Foreseeing from small pieces where a 2-RDM bound needs help: the out-of-plane π electrons of triacetylene with its C3–C4–C5 angle at 120°

Triacetylene (C₆H₂, SMILES C#CC#CC#C, with its heavy atoms numbered from the left), with its C3–C4–C5 angle set to 120°. Bond lengths in Å: C1–C2, C5–C6 1.21; C3–C4 1.22. We keep 6 electrons in 6 localized RHF/6-31G orbitals, and freeze the other 32. Filled in the mean field: 1 = π(C3–C4), 2 = π(C1–C2), 3 = π(C5–C6). Empty: 4 = π*(C3–C4), 5 = π*(C5–C6), 6 = π*(C1–C2).

H = Σ h_pq E_pq + ½ Σ (pq|rs)(E_pq E_rs − δ_qr E_ps), where E_pq = a_p†a_q + b_p†b_q, and a and b annihilate up and down electrons. Our bounds are for this finite model, defined by these rounded integrals, with h_pq = h_qp, (pq|rs) = (qp|rs) = (rs|pq) and all others zero. Repulsion integrals under 15 were replaced by their mean field. All energies are in millihartree.
h11 = −1822, h22 = −1604, h33 = −1596, h44 = −1399, h55 = −1190, h66 = −1238, h12 = −89, h13 = −86, h14 = −32, h15 = 32, h16 = −19, h23 = 13, h24 = −42, h25 = 14, h26 = 136, h34 = 10, h35 = −105, h36 = 15, h45 = 67, h46 = 65, h56 = −18
(11|11) = 464, (11|22) = 225, (11|33) = 227, (11|44) = 464, (11|55) = 226, (11|66) = 250, (22|22) = 469, (22|33) = 123, (22|44) = 213, (22|55) = 124, (22|66) = 477, (33|33) = 467, (33|44) = 255, (33|55) = 474, (33|66) = 128, (44|44) = 511, (44|55) = 251, (44|66) = 234, (55|55) = 508, (55|66) = 128, (66|66) = 512
(14|14) = 126, (15|15) = 15, (16|16) = 20, (26|26) = 135, (34|34) = 18, (35|35) = 134
(11|13) = 18, (11|14) = 26, (11|15) = −44, (11|16) = 46, (11|24) = 34, (11|26) = −52, (11|34) = −36, (11|35) = 43, (11|46) = 31, (22|12) = 20, (22|14) = 41, (22|15) = −18, (22|16) = −42, (22|24) = −43, (22|25) = 18, (33|14) = −38, (33|15) = 36, (33|16) = 16, (33|24) = 19, (33|25) = −16, (33|26) = −16, (33|34) = 42, (33|35) = 19, (33|36) = −15, (33|45) = 28, (44|13) = 29, (44|14) = −28, (44|15) = −39, (44|16) = 46, (44|24) = 43, (44|26) = −44, (44|34) = −42, (44|35) = 57, (44|46) = 24, (55|14) = −33, (55|15) = 41, (55|16) = 17, (55|24) = 18, (55|25) = −18, (55|26) = −16, (55|34) = 43, (55|36) = −16, (55|45) = 26, (66|12) = 25, (66|14) = 53, (66|15) = −22, (66|16) = −43, (66|24) = −40, (66|25) = 18, (66|26) = −16, (66|35) = 16, (66|36) = 15
(12|14) = 22, (12|26) = −24, (13|14) = −20, (13|35) = 24, (14|45) = −25, (14|46) = 22, (26|46) = −24, (35|45) = 22

We want to raise a lower bound on the energy E of the lowest singlet. In a large molecule, trying every condition would be too slow. Can small pieces of it, as in the method of increments, tell us which to add? The variational 2-RDM (two-electron reduced density matrix) lower bound, or bootstrap, is a semidefinite program. Its unknowns are the one- and two-body moments (expectation values), and it minimizes ⟨H⟩ under conditions that the true state meets. The moments that it finds, the minimizer, need not be those of any state. They can be taken real, and averaged over spin rotations. We start with the sum rules ⟨N⟩ = 6, ⟨E_pq N⟩ = 6⟨E_pq⟩ and ⟨S²⟩ = 0, and with ⟨O†O⟩ ≥ 0 for every O that removes two electrons (the P condition), adds two (Q) or moves one (G). At each step we try several further conditions, and keep the cheapest that gains at least half as much as the best.

For orbital 1, say, α1 = a1†a1, β1 = b1†b1, α1′ = 1 − α1, n1 = E11, m1 = 2 − n1, S1 is its spin, and d1 projects on double occupation. A configuration lists the number of electrons in each orbital. The upper bound comes from a trial state, here the lowest singlet eigenvector, at −6407.769. Its main configurations, with their weights rounded down, are 222000 92.1%, 220020 2.5%, 202002 2.4%, 022200 2.0%, 202101 0.09%, 022110 0.07%. Numbers are computed in floating point unless they are called proved. Proved bounds are rounded outwards. Unproved energies and gains can be off by 1 in their last digit, as we round them so that they add up. Working uses the printed numbers, an expectation value given without working uses the unrounded moments, and a 0 may be a small number rounded.

We group each empty orbital with the filled one with which it has the largest exchange integral (pq|pq), which gives {1,4}, {2,6} and {3,5}. A piece is a few of these groups, with the other orbitals frozen at their mean-field occupations. P, Q and G are exact for two electrons or two holes, so the error starts with pairs of groups. We compare them with the lowest singlet of each such piece that has two to four empty orbitals.
piece | filled orbitals | gap
{1,2,4,6} | π(C3–C4) and π(C1–C2) | 0.587
{1,3,4,5} | π(C3–C4) and π(C5–C6) | 0.739
{2,3,5,6} | π(C1–C2) and π(C5–C6) | 0.119
If these errors simply added, the whole bound's would be 1.445.

Step 1. P, Q and G give −6410.929, which leaves a gap of 3.160. We show a few of the moments, rounded, in units of 10⁻⁴. We mostly pick ones that differ a lot from the trial state's, or that a test below depends on.
moment | meaning | trial state | minimizer
m1n6 | holes in π(C3–C4) times electrons in π*(C1–C2) | 46 | 248
m2m3 | holes in π(C1–C2) times holes in π(C5–C6) | 31 | 434
m3n6 | holes in π(C5–C6) times electrons in π*(C1–C2) | 33 | 483
n5n6 | electrons in π*(C5–C6) times electrons in π*(C1–C2) | 33 | 448
E41² | a pair from π(C3–C4) to π*(C3–C4) | −2884 | −3021
E62² | a pair from π(C1–C2) to π*(C1–C2) | −3174 | −3256
E52E24 | electrons from π(C1–C2) to π*(C5–C6) and from π*(C3–C4) to π(C1–C2) | −7 | −113
Against the trial state, the minimizer changes the terms of H that move no electrons by +9.39. Among the others, it saves most on moving a pair from π(C3–C4) to π*(C3–C4) (−1.73), then a pair from π(C1–C2) to π*(C1–C2) (−1.11), then an electron from π*(C3–C4) to π*(C5–C6) (−1.00).
With K = n4 + n5 + n6 electrons excited, ⟨K(K − 1)⟩/⟨K⟩ would be 1 for double excitations alone. It is 1.09 in the trial state and 1.86 in the minimizer, whose excitations come in larger bunches.

To find the numbered tests, we scan thousands of simple inequalities at the minimizer, and pick a few that it breaks, favouring short ones with a large estimated gain.

Erdahl's T1 condition is ⟨O†O + OO†⟩ ≥ 0 for any sum O of products of three annihilators. The three-body terms cancel.
(1) This tests the amplitude for moving an electron from π(C3–C4) to π(C5–C6) with the T1 operators u = a1a2a6 and v = a2a3a6, writing (u,v) for ⟨u†v + vu†⟩.
(u,u) = ⟨α1α2α6 + α1′α2′α6′⟩ = ⟨½ n6 + ¼ m1m2 − ¼ m1n6 − ¼ m2n6 + ⅓ S1·S2 + ⅓ S1·S6 + ⅓ S2·S6⟩ = ½(600) + ¼(205) − ¼(248) − ¼(1141) + ⅓(−9) + ⅓(−3) + ⅓(1) ≈ 0.3
(v,v) = ⟨α2α3α6 + α2′α3′α6′⟩ = ⟨½ n6 + ¼ m2m3 − ¼ m2n6 − ¼ m3n6 + ⅓ S2·S3 + ⅓ S2·S6 + ⅓ S3·S6⟩ = ½(600) + ¼(434) − ¼(1141) − ¼(483) + ⅓(−5) + ⅓(1) + ⅓(−3) ≈ 0.2
(u,v) = ⟨a3†a1α2′ − a3†a1α6⟩ = ⟨⅙ E31m2 − ⅙ E31n6 + ⅙ E32E21 + ⅙ E61E36⟩ = ⅙(9) − ⅙(42) + ⅙(−50) + ⅙(−22) = −17.5
For O = u + v, (O,O) = 0.3 + 0.2 + 2(−17.5) = −34.5, which is impossible. The trial state gives 4.5.

T2 is like T1, but for products of a creator followed by two annihilators.
(2) This tests the amplitude for moving an electron from π*(C3–C4) to π*(C5–C6) with the T2 operators u = E42a6, v = E52a6 and w = E42a4.
(u,u) = ⟨n6 + ½ m2n4 − ½ m2n6 − ½ n4n6 − 2 S2·S4⟩ = 600 + ½(272) − ½(1141) − ½(253) − 2(−6) = 51
(v,v) = ⟨n6 + ½ m2n5 − ½ m2n6 − ½ n5n6 − 2 S2·S5⟩ = 600 + ½(414) − ½(1141) − ½(448) − 2(−8) = 28.5
(w,w) = ⟨n4 − d4 − 2 S2·S4⟩ = 563 − 253 − 2(−6) = 322
(u,v) = ⟨−½ E54n6 + E52E24⟩ = −½(−71) + (−113) = −77.5
(u,w) = ⟨E64 − ½ n4E64 − ½ E64m2⟩ = −155 − ½(−40) − ½(−156) = −57
(v,w) = ⟨−½ E45E64⟩ = −½(41) = −20.5
For O = 3u + 3v + w, (O,O) = 9(51) + 9(28.5) + 322 + 18(−77.5) + 6(−57) + 6(−20.5) = −822.5, which is impossible. The trial state gives 332.

Braces limit O to some orbitals. Doublet or quartet limits O to that spin.
A condition's cost is its number of Lagrange multipliers: one for an equation or inequality, and r(r + 1)/2 for each spin block with r rows, which makes 2034 for P, Q and G. Its gain is the rise in the bound when we add it and solve again. Its gain in its piece is defined in the same way, for the piece made of its own orbitals, with the conditions kept so far that lie there.
condition | cost | gain in its piece | gain
T1 on {1,2,4,6} | 220 | 0.565 | 0.873
T1 on {1,3,4,5} | 220 | 0.718 | 0.987
T1 on {2,3,5,6} | 220 | 0.084 | 0.059
quartet T2 on {1,2,4,6} | 300 | 0.565 | 0.963
quartet T2 on {1,3,4,5} | 300 | 0.718 | 1.079
quartet T2 on {2,3,5,6} | 300 | 0.084 | 0.093
We keep T1 on {1,3,4,5}, and the gap falls to 2.173.

Step 2.
moment | meaning | trial state | minimizer
m3n5 | holes in π(C5–C6) times electrons in π*(C5–C6) | 1097 | 1138
m3n6 | holes in π(C5–C6) times electrons in π*(C1–C2) | 33 | 501
n5n6 | electrons in π*(C5–C6) times electrons in π*(C1–C2) | 33 | 483
E41² | a pair from π(C3–C4) to π*(C3–C4) | −2884 | −2980
E62² | a pair from π(C1–C2) to π*(C1–C2) | −3174 | −3249
⟨K(K − 1)⟩/⟨K⟩ is 1.82, against 1.09 in the trial state.

The negative eigenvalues of the whole T1 matrix, over spin orbitals, add up to −1114 in those units, with most weight on products of the orbitals 124 (10%), 126 (9%), 356 (9%) and 246 (7%). Those of T2 add up to −5105, led by 6†26 (4%), 5†35 (3%), 4†26 (3%) and 2†26 (3%).

(3) This tests the amplitude for moving an electron from π*(C3–C4) to π*(C1–C2) with the T1 operators u = a3a4a5 and v = a3a5a6.
(u,u) = ⟨α3α4α5 + α3′α4′α5′⟩ = ⟨½ m3 − ¼ m3n4 − ¼ m3n5 + ¼ n4n5 + ⅓ S3·S4 + ⅓ S3·S5 + ⅓ S4·S5⟩ = ½(599) − ¼(86) − ¼(1138) + ¼(66) + ⅓(−3) + ⅓(−1) + ⅓(−16) ≈ 3.3
(v,v) = ⟨α3α5α6 + α3′α5′α6′⟩ = ⟨½ m3 − ¼ m3n5 − ¼ m3n6 + ¼ n5n6 + ⅓ S3·S5 + ⅓ S3·S6 + ⅓ S5·S6⟩ = ½(599) − ¼(1138) − ¼(501) + ¼(483) + ⅓(−1) + ⅓(−2) + ⅓(−5) ≈ 7.8
(u,v) = ⟨a6†a4α3′ − a6†a4α5⟩ = ⟨⅙ E64m3 − ⅙ E64n5 + ⅙ E63E34 + ⅙ E54E65⟩ = ⅙(−48) − ⅙(−8) + ⅙(−56) + ⅙(−39) = −22.5
For O = u + v, (O,O) = 3.3 + 7.8 + 2(−22.5) ≈ −34, which is impossible. The trial state gives 3.7.

T2′ extends T2 by letting each of its two squares add its own single annihilators, on any of the same orbitals, to O. We can ask that a few orbitals have a positive reduced density matrix, with only the electron numbers and spins that the other orbitals can complete. Its higher moments are new unknowns, shared with any other condition on those orbitals.
condition | cost | gain in its piece | gain
quartet T2 on {1,3,4,5} | 300 | 0.000 | 0.174
density matrix of {1,2,4,6} | 860 | 0.587 | 1.203
density matrix of {2,3,5,6} | 860 | 0.119 | 0.279
T2′ on {1,2,4,6} | 2928 | 0.587 | 1.104
T2′ on {2,3,5,6} | 2928 | 0.119 | 0.179
The last addition has cut the gain of quartet T2 on {1,3,4,5} from 1.079 to 0.174. We keep the density matrix of {1,2,4,6}, and the gap falls to 0.970.

Step 3.
moment | meaning | trial state | minimizer
m1n4 | holes in π(C3–C4) times electrons in π*(C3–C4) | 899 | 928
m1n5 | holes in π(C3–C4) times electrons in π*(C5–C6) | 57 | 85
m3n6 | holes in π(C5–C6) times electrons in π*(C1–C2) | 33 | 478
n5n6 | electrons in π*(C5–C6) times electrons in π*(C1–C2) | 33 | 472
E62² | a pair from π(C1–C2) to π*(C1–C2) | −3174 | −3222
⟨K(K − 1)⟩/⟨K⟩ is 1.64, against 1.09 in the trial state.

(4) This tests the amplitude for moving an electron from π*(C5–C6) to π*(C1–C2) with the T1 operators u = a1a4a5, v = a1a4a6 and w = a1a3a4.
(u,u) = ⟨α1α4α5 + α1′α4′α5′⟩ = ⟨½ m1 − ¼ m1n4 − ¼ m1n5 + ¼ n4n5 + ⅓ S1·S4 + ⅓ S1·S5 + ⅓ S4·S5⟩ = 6
(v,v) = ⟨α1α4α6 + α1′α4′α6′⟩ = ⟨½ m1 − ¼ m1n4 − ¼ m1n6 + ¼ n4n6 + ⅓ S1·S4 + ⅓ S1·S6 + ⅓ S4·S6⟩ = 9
(w,w) = ⟨α1α3α4 + α1′α3′α4′⟩ = ⟨½ n4 + ¼ m1m3 − ¼ m1n4 − ¼ m3n4 + ⅓ S1·S3 + ⅓ S1·S4 + ⅓ S3·S4⟩ = 12
(u,v) = ⟨−a6†a5α1′ + a6†a5α4⟩ = ⟨−⅙ E65m1 + ⅙ E65n4 − ⅙ E61E15 − ⅙ E45E64⟩ = −11
(u,w) = ⟨a5†a3α1′ − a5†a3α4⟩ = ⟨⅙ E53m1 − ⅙ E53n4 + ⅙ E51E13 + ⅙ E43E54⟩ = 2
(v,w) = ⟨a6†a3α1′ − a6†a3α4⟩ = ⟨⅙ E63m1 − ⅙ E63n4 + ⅙ E61E13 + ⅙ E43E64⟩ = 10
For O = 2u + 2v − w, (O,O) = 4(6) + 4(9) + 12 + 8(−11) − 4(2) − 4(10) = −64, which is impossible. The trial state gives 31.

condition | cost | gain in its piece | gain
T1 on {2,3,5,6} | 220 | 0.084 | 0.079
T2′ on {1,2,4,6} | 2928 | 0.000 | 0.000
T2′ on {1,3,4,5} | 2928 | 0.021 | 0.227
T2′ on {2,3,5,6} | 2928 | 0.119 | 0.219
The last addition has raised the gain of T2′ on {2,3,5,6} from 0.179 to 0.219. We keep T2′ on {1,3,4,5}, and the gap falls to 0.743.

Step 4.
moment | meaning | trial state | minimizer
m2n5 | holes in π(C1–C2) times electrons in π*(C5–C6) | 33 | 508
m3n6 | holes in π(C5–C6) times electrons in π*(C1–C2) | 33 | 513
n5n6 | electrons in π*(C5–C6) times electrons in π*(C1–C2) | 33 | 509
E62² | a pair from π(C1–C2) to π*(C1–C2) | −3174 | −3215
E63n5 | an electron from π(C5–C6) to π*(C1–C2), times electrons in π*(C5–C6) | 4 | 38
Against the trial state, the minimizer changes the terms of H that move no electrons by +2.39. Among the others, it saves most on moving a pair from π(C1–C2) to π*(C1–C2) (−0.56), then an electron from π*(C3–C4) to π*(C1–C2) (−0.34), then a pair from π(C5–C6) to π*(C5–C6) (−0.28).
⟨K(K − 1)⟩/⟨K⟩ is 1.68, against 1.09 in the trial state.

The negative eigenvalues of T1 add up to −697, led by 235 (12%), 256 (12%), 134 (11%) and 356 (10%). Those of T2 add up to −3303, led by 5†35 (5%), 6†26 (5%), 3†35 (3%) and 2†26 (3%).

(5) This tests the amplitude for moving an electron from π(C5–C6) to π*(C1–C2) with the T1 operators u = a2b5a6, v = a2a3b5 and w = a2a4b5.
(u,u) = ⟨α2β5α6 + α2′β5′α6′⟩ = ⟨½ m2 − ¼ m2n5 − ¼ m2n6 + ¼ n5n6 − ⅓ S2·S5 + ⅓ S2·S6 − ⅓ S5·S6⟩ = 11
(v,v) = ⟨α2α3β5 + α2′α3′β5′⟩ = ⟨½ n5 + ¼ m2m3 − ¼ m2n5 − ¼ m3n5 + ⅓ S2·S3 − ⅓ S2·S5 − ⅓ S3·S5⟩ = 11
(w,w) = ⟨α2α4β5 + α2′α4′β5′⟩ = ⟨½ m2 − ¼ m2n4 − ¼ m2n5 + ¼ n4n5 + ⅓ S2·S4 − ⅓ S2·S5 − ⅓ S4·S5⟩ = 157
(u,v) = ⟨a6†a3α2′ − a6†a3β5⟩ = ⟨⅙ E63m2 − ⅓ E63n5 + ⅙ E62E23 − ⅙ E53E65⟩ = −18
(u,w) = ⟨a6†a4α2′ − a6†a4β5⟩ = ⟨⅙ E64m2 − ⅓ E64n5 + ⅙ E62E24 − ⅙ E54E65⟩ = −43
(v,w) = ⟨−a4†a3α2′ + a4†a3β5⟩ = ⟨−⅙ E43m2 + ⅓ E43n5 − ⅙ E42E23 + ⅙ E53E45⟩ = −8
For O = 5u + 4v + w, (O,O) = 25(11) + 16(11) + 157 + 40(−18) + 10(−43) + 8(−8) = −606, which is impossible. The trial state gives 237.

condition | cost | gain in its piece | gain
T1 on {1,2,4,6} | 220 | 0.000 | 0.000
T1 on {2,3,5,6} | 220 | 0.084 | 0.103
density matrix of {1,3,4,5} | 860 | 0.000 | 0.091
T2′ on {2,3,5,6} | 2928 | 0.119 | 0.240
The last addition has raised the gain of T1 on {2,3,5,6} from 0.079 to 0.103. We keep T2′ on {2,3,5,6}, and the gap falls to 0.503.

In one more step we solve with 4 conditions, but find none that narrows the gap, so we stop.

At three of the four steps, a condition with the largest gain in its piece also gained most in the whole. But at two of those steps it shared that largest gain with one that did worse in the whole. These four additions cost 6936. Leaving out each addition in turn would lose 0.000, 1.140, 0.248 and 0.240. So T1 on {1,3,4,5} could now be dropped. For comparison, P, Q and G would leave 0.345 with all of T1 at a cost of 2695, or 0.026 with all of T2′ at a cost of 30201.

For the conditions that we kept, the Lagrange multipliers write H as a constant plus terms with nonnegative expectation values (a sum-of-squares certificate, too long to print). Rounding them and the trial state, checking in exact arithmetic and rounding the result outwards proves −6408.272 ≤ E ≤ −6407.768.
Evaluating the certificate in the trial state shows where the remaining gap is, rounded so as to add up: 0.023 in P, 0.047 in Q, 0.166 in G, 0.004 in T1 on {1,3,4,5}, 0.058 in the density matrix of {1,2,4,6}, 0.097 in T2′ on {1,3,4,5} and 0.108 in T2′ on {2,3,5,6}.